Bazley's bounds for two anyons with statistics parameter 2/3 in a trap, with inverse-quartic repulsion

Two anyons in a plane gain the phase exp(iπα), α = 2/3, on exchange, and their wavefunction vanishes at contact. They have H = ½(p₁² + p₂² + r₁² + r₂²) + V in oscillator units, with V = 50/r⁴ at distance r. E is the lowest level with relative angular momentum α and an unexcited centre of mass.

Bounds are rounded outwards (lower ones down, upper ones up). Gaps come from the printed numbers.

Write the state as f(r) times the free r^(2/3) exp(−r²/4). On f, H = 8/3 + K + V, and means ⟨…⟩ have the weight r^(7/3) exp(−r²/2). Here Krᵏ = k rᵏ − k(k + 4/3) rᵏ⁻², so Kr² = −20/3 + 2r². ⟨Krᵏ⟩ = 0 gives ⟨r²⟩ = 10/3, ⟨r⁴⟩ = 160/9, ⟨r⁶⟩ = 3520/27 and ⟨r⁸⟩ = 98560/81.

K has eigenfunctions f₀ = 1 and f₁ = 1 − (3/10)r², at 0 and 2, and ⟨f₁²⟩ = ⟨1 − (3/5)r² + (9/100)r⁴⟩ = 1 − 2 + 8/5 = 3/5. If P projects on the first n, Schwarz's inequality gives Bazley's V ≥ P(PV⁻¹P)⁻¹P. K plus this smaller operator is an n × n matrix with all other levels untouched, so its levels are lower bounds. V⁻¹ = r⁴/50 needs
⟨f₀|r⁴|f₀⟩ = ⟨r⁴⟩ = 160/9
⟨f₀|r⁴|f₁⟩ = ⟨r⁴ − (3/10)r⁶⟩ = 160/9 − 352/9 = −64/3
⟨f₁|r⁴|f₁⟩ = ⟨r⁴ − (3/5)r⁶ + (9/100)r⁸⟩ = 160/9 − 704/9 + 4928/45 = 736/15.
Normalized, V⁻¹ ≈ [[0.3556, −0.5508], [−0.5508, 1.636]], which is inverted before rounding.
n = 1 gives the level 50/(160/9) ≈ 2.813, but f₁ stays at 2, so only E − 8/3 ≥ 2.
For n = 2, inverting and adding K gives [[5.8807, 1.9805], [1.9805, 3.2784]], with lowest eigenvalue 4.57955 − √(1.30115² + 1.9805²) ≈ 2.210 < 4, so E − 8/3 ≥ 2.209.

Against the weight's r^(7/3), ⟨r⁻⁴⟩ diverges, so first-order theory gives no upper bound. Here are the bounds on E − 8/3, with gaps relative to V's shift of this level, about 2.38.
n | lower | below the final upper bound
1 | 2.000 | 16%
2 | 2.209 | 7.1%
4 | 2.348 | 1.2%
8 | 2.37707 | 0.025%
16 | 2.37753 | 0.0055%
32 | 2.3776582 | 7.6×10⁻⁵%
The last step divides the gap by 0.0055/(7.6×10⁻⁵) ≈ 72. Inner projections and Rayleigh–Ritz on 24 powers of r, odd ones included and the trial ones starting at r (0.23 s), give 2.377659986 ≤ E − 8/3 ≤ 2.377659998. Altogether 5.044326652 ≤ E ≤ 5.044326665.